Blume–Emery–Griffiths model on the ruby lattice, with J₁, J₂, J₄, K₁, h and D

The infinite ruby lattice has sites (−1,−1), (2,−1), (1,1), (3,1), (−1,2), (1,3), repeated with periods (5,0) and (0,5), with metric R² = x² + xy + y². Each site has a spin S = 0 or ±1, and H = Σ J SᵢSⱼ + Σ K Sᵢ²Sⱼ² + Σ D Sᵢ² − Σ h Sᵢ, counting each pair once, with couplings labelled by symmetry class.

class | R² | example | pairs per site
1 | 3 | (2,−1) to (1,1) | 1
2 | 4 | (1,1) to (3,1) | 1
4 | 9 | (−2,1) to (1,1) | 1

Bound the ground-state energy per site, E₀, for (J₁, J₂, J₄, K₁, h, D) = (5, 4, −1, 1, 12, 2), (8, 7, −5, −4, 27, −1), (4, −1, 2, 2, 4, 2) and (4, −2, 1, 1, 10, 1).

With spatial averages M = ⟨S⟩, Q = ⟨S²⟩, C = ⟨SᵢSⱼ⟩ and X = ⟨Sᵢ²Sⱼ²⟩, the energy per site is E = J₁C₁ + J₂C₂ + J₄C₄ + K₁X₁ − hM + DQ. An inequality that holds in every state of a small cluster can be averaged over all the cluster's symmetry images. That makes it a linear constraint on these moments in any configuration, periodic or not. Below, a, b, c, … are the values on a cluster's sites, in order, and brackets give the classes of their pairs. Each step adds a constraint that the last optimum violates, and minimizes E again. The steps were picked from a wider search, with the final certificate known.

For (5, 4, −1, 1, 12, 2), E = −12M + 2Q + 5C₁ + 4C₂ − C₄ + X₁. Term by term, E ≥ −22 at the moments (M, Q, C₁, C₂, C₄, X₁) = (1, 0, −1, −1, 1, 0).
On the site a (1,1), the integer N = a has ⟨N⟩ = M and ⟨N²⟩ = Q, so N(N−1) ≥ 0 gives L₁ = −M + Q ≥ 0. It was −1 at the last optimum; now linear programming gives E ≥ −20 at (1, 1, −1, −1, 1, 0).
On (1,1), (3,1) [in class 2], (a+b−1)(a+b−2) ≥ 0 gives L₂ = 1 − 3M + Q + C₂ ≥ 0. It was −2; now E ≥ −12 at (1, 1, −1, 1, 1, 0).
On (2,−1), (1,1) [in class 1], (a+b)(a+b−1) ≥ 0 gives L₃ = −M + Q + C₁ ≥ 0. It was −1; now E ≥ −31/3 at (1/3, 1, −2/3, −1, 1, 0).
On the sites of L₂, (a+b)(a+b−1) ≥ 0 gives L₄ = −M + Q + C₂ ≥ 0. It was −1/3; now E ≥ −19/2 at (1/2, 1, −1/2, −1/2, 1, 0).
On the sites of L₃, −a² − b² + a²b² ≥ −1 in all 3² states, so L₅ = 1 − 2Q + X₁ ≥ 0. It was −1; now E ≥ −17/2 at (1/2, 1, −1/2, −1/2, 1, 1).
On the sites of L₃, −a − b + a² + b² + ab − a²b² ≥ 0 in all 3² states, so L₆ = −2M + 2Q + C₁ − X₁ ≥ 0. It was −1/2; now E ≥ −7 at (0, 1, −1, −1, 1, 1).
On the equilateral triangle a (1,1), b (3,1), c (1,3) [all pairs in class 2], (a+b+c)(a+b+c−1) ≥ 0 gives L₇ = −M + Q + 2C₂ ≥ 0. It was −1; now E ≥ −6 at (1/2, 1/2, 0, 0, 1, 0).
On (−2,1), (1,1) [in class 4], (b−a)(b−a−1) ≥ 0 gives L₈ = Q − C₄ ≥ 0. It was −1/2; now E ≥ −11/2 at (1/2, 1/2, 0, 0, 1/2, 0).
On the sites of L₇, (a+b+c−1)(a+b+c−2) ≥ 0 gives L₉ = 2 − 9M + 3Q + 6C₂ ≥ 0. It was −1; now E ≥ −16/3 at (1/3, 2/3, −1/3, −1/6, 2/3, 1/3).
The certificate is E + 16/3 = L₃ + 5L₅ + 4L₆ + (3/2)L₇ + L₈ + (1/6)L₉, in which no term is negative. From above, a search of periodic cells suggests S = −1 where 4x − y ≡ 2, 14 mod 15; S = 0 for 1, 3, 6, 13; otherwise S = +1 (18-site cell). Per cell SᵢSⱼ sums to −6 over 18, −3 over 18 and 12 over 18 pairs, which matches the optimum, so E₀ = −16/3.
Relative to the ordering energy (a uniformly random configuration’s energy minus this one’s), 16/9 + 16/3 = 64/9, the gap went 234%, 206%, 94%, 70%, 59%, 45%, 23%, 9.4%, 2.3%, 0, and dropping one constraint reopens it to 2.3% (L₃), 39% (L₅), 25% (L₆), 14% (L₇), 4.7% (L₈) or 2.3% (L₉). For general couplings the multipliers are (2J₄ + 4K₁ + 2D − J₂)/2 on L₃, (2J₁ + J₂ − 2J₄ − 2K₁ − 2D)/2 on L₅, (2J₁ + J₂ − 2J₄ − 4K₁ − 2D)/2 on L₆, (2J₁ + 2J₂ − J₄ − 2K₁ − h − D)/2 on L₇, −J₄ on L₈ and (J₄ + 2K₁ + h + D − 2J₁ − J₂)/6 on L₉. Varying h alone, the proof holds for 11 ≤ h ≤ 15. Below 11 the structure is beaten by S = 0 where 4x − y ≡ 1, 13 mod 15; S = −1 for 2, 3, 6, 14; otherwise S = +1 (18-site cell), with moments (1/6, 5/6, −2/3, −1/3, 5/6, 2/3). Above 15 it is beaten by S = +1 where y ≡ 1, 4, 7, 8 mod 10; otherwise S = 0 (12-site cell), with moments (1/2, 1/2, 0, 1/6, 1/2, 0).

For (8, 7, −5, −4, 27, −1), E = −27M − Q + 8C₁ + 7C₂ − 5C₄ − 4X₁. With L₁ to L₉, E ≥ −218/9 at (7/9, 1, 5/9, 1/3, 1, 1).
On the sites of L₂, −a − b + ab ≥ −1 in all 3² states, so L₁₀ = 1 − 2M + C₂ ≥ 0. It was −2/9; now E ≥ −24 at (1/3, 1, −1/3, −1/3, 1, 1).
The certificate is E + 24 = 4L₅ + 8L₆ + L₇ + 5L₁₀ + 10(1 − Q) + 5(1 − C₄). Take S = −1 where 4x − y ≡ 1, 2, 13, 14 mod 15; otherwise S = +1 (18-site cell). Per cell SᵢSⱼ sums to −6 over 18, −6 over 18 and 18 over 18 pairs, which matches the optimum, so E₀ = −24.
Relative to the ordering energy, −22/9 + 24 = 194/9, the gap went 1.0%, 0, and dropping one constraint reopens it to 9.3% (L₅), 28% (L₆) or 1.0% (L₁₀). Dropping just L₇ costs nothing. The simpler choice of S = +1 everywhere has moments (1, 1, 1, 1, 1, 1), so the certificate's nonzero term is L₇ = 2, and it lies 2 above the lower bound.

For (4, −1, 2, 2, 4, 2), E = −4M + 2Q + 4C₁ − C₂ + 2C₄ + 2X₁. With L₁ to L₁₀, E ≥ −4 at (1/2, 1/2, 0, 1, −1, 0).
On (−2,1), (1,1), (−1,2) [ac, bc in class 1; ab in 4], (a+b+c)(a+b+c−1) ≥ 0 gives L₁₁ = −3M + 3Q + 4C₁ + 2C₄ ≥ 0. It was −2; now E ≥ −2 at (1/2, 1/2, 0, 1, 0, 0).
On a (2,−1), b (−2,1), c (1,1), d (−1,2), add these lines, whose means follow the arrows:
  −2(a + b) − 4(c + d) → −12M
  5cd + 3(ac + bd) → 11C₁
  2(ad + bc) → 4C₄
  3c²d² + a²c² + b²d² → 5X₁
Over 3⁴ states the least sum is −4, so L₁₂ = 4 − 12M + 11C₁ + 4C₄ + 5X₁ ≥ 0. It was −2; now E ≥ −23/12 at (11/24, 11/24, 1/2, 1, −1, 0).
On (1,−2), (−2,1), (1,1) [all pairs in class 4], (a+b+c)(a+b+c−1) ≥ 0 gives L₁₃ = −M + Q + 2C₄ ≥ 0. It was −2; now E ≥ −5/3 at (1/3, 1/3, 0, 1, 0, 0).
On a (2,−1), b (4,−1), c (1,1), d (3,1), e (−1,2), f (4,2), g (1,3), k (−1,4), l (2,4), add:
  −6(c + d + g) − 9(a + b + e + f + k + l) → −72M
  9(a² + b² + e² + f² + k² + l²) + 6(c² + d² + g²) → 72Q
  7(ac + bd + ce + df + gk + gl) → 42C₁
  −4(cd + cg + dg) − 12(ab + ek + fl) → −48C₂
  12(ae + bf + kl) → 36C₄
  a²c² + b²d² + c²e² + d²f² + g²k² + g²l² → 6X₁
Over 3⁹ states the least sum is −12, so L₁₄ = 2 − 12M + 12Q + 7C₁ − 8C₂ + 6C₄ + X₁ ≥ 0. It was −6; now E ≥ −5/4 at (−1/6, 1/2, −2/3, 11/12, 1/3, 0).
On the sites of L₃, ab + a²b² ≥ 0 in all 3² states, so L₁₅ = C₁ + X₁ ≥ 0. It was −2/3; now E ≥ −11/12 at (1/3, 1/3, 0, 1/4, 0, 0).
The certificate is E + 11/12 = (5/48)L₁₁ + (1/6)L₁₂ + (3/16)L₁₃ + (1/8)L₁₄ + (7/8)L₁₅ + (1/6)X₁. Take S = +1 at (−1,−3), (−3,−1), (−1,−1), (1,1), (3,1), (1,3), (4,4), (6,6); otherwise S = 0, with periods (10,0), (0,10) (24-site cell). Per cell SᵢSⱼ sums to 0 over 24, 6 over 24 and 0 over 24 pairs, which matches the optimum, so E₀ = −11/12.
Relative to the ordering energy, 20/9 + 11/12 = 113/36, the gap went 98%, 35%, 32%, 24%, 11%, 0, and dropping one constraint reopens it to 1.3% (L₁₁), 11% (L₁₂), 4.0% (L₁₃), 24% (L₁₄) or 11% (L₁₅). As Q = 1/3 + (5/12)L₁₁ − (1/12)L₁₂ − (1/4)L₁₃ − (3/4)L₁₅ + (7/6)X₁, any configuration within ε of E₀ has 1/3 − (4/3)ε ≤ Q ≤ 1/3 + 7ε.

For (4, −2, 1, 1, 10, 1), E = −10M + Q + 4C₁ − 2C₂ + C₄ + X₁. With L₁ to L₁₅, E ≥ −49/8 at (7/8, 7/8, 3/4, 1, 0, 3/4).
On the sites of L₈, (a+b−1)(a+b−2) ≥ 0 gives L₁₆ = 1 − 3M + Q + C₄ ≥ 0. It was −3/4; now E ≥ −41/7 at (5/7, 5/7, 3/7, 1, 3/7, 3/7).
On the sites of L₂, (a−b)(a−b−1) ≥ 0 gives L₁₇ = Q − C₂ ≥ 0. It was −2/7; now E ≥ −27/5 at (3/5, 3/5, 1/5, 3/5, 1/5, 1/5).
On the sites of L₁₄, add:
  −4(c + d + g) − 12(a + b + e + f + k + l) → −84M
  6(a² + b² + e² + f² + k² + l²) → 36Q
  3(ac + bd + ce + df + gk + gl) → 18C₁
  −4(cd + cg + dg) − 12(ab + ek + fl) → −48C₂
  12(ae + bf + kl) → 36C₄
  3(a²c² + b²d² + c²e² + d²f² + g²k² + g²l²) → 18X₁
Over 3⁹ states the least sum is −36, so L₁₈ = 6 − 14M + 6Q + 3C₁ − 8C₂ + 6C₄ + 3X₁ ≥ 0. It was −6/5; now E ≥ −21/4 at (3/4, 3/4, 1/2, 3/4, 1/2, 1/2).
The certificate is E + 21/4 = (1/4)L₁ + (17/4)L₅ + (29/8)L₆ + (1/4)L₁₆ + L₁₇ + (1/8)L₁₈. Take S = 0 at (−1,−3), (−3,−1), (−1,−1), (1,1), (3,1), (1,3); otherwise S = +1, with periods (10,0), (0,10) (24-site cell). Per cell SᵢSⱼ sums to 12 over 24, 18 over 24 and 12 over 24 pairs, which matches the optimum, so E₀ = −21/4.
Relative to the ordering energy, 10/9 + 21/4 = 229/36, the gap went 14%, 9.5%, 2.4%, 0, and dropping one constraint reopens it to 0.56% (L₁), 42% (L₅), 53% (L₆), 1.3% (L₁₆), 2.4% (L₁₇) or 2.4% (L₁₈). For general couplings the multipliers are (2J₁ + 5J₂ − 2J₄ + 10K₁ − h + 5D)/4 on L₁, (3h − 2J₁ − 3J₂ − 6J₄ − 2K₁ − 3D)/4 on L₅, (2J₁ − 3J₂ − 6J₄ − 6K₁ + 3h − 3D)/8 on L₆, (3h − 6J₁ − 3J₂ − 2J₄ − 6K₁ − 3D)/4 on L₁₆, h − 2J₁ − 2J₂ − 2J₄ − 2K₁ − D on L₁₇ and (2J₁ + J₂ + 2J₄ + 2K₁ − h + D)/8 on L₁₈. Varying h alone, the proof holds for 29/3 ≤ h ≤ 11. Above 11 the structure is beaten by S = +1 everywhere, with moments (1, 1, 1, 1, 1, 1).

The searches whose results were kept took 0.8 s.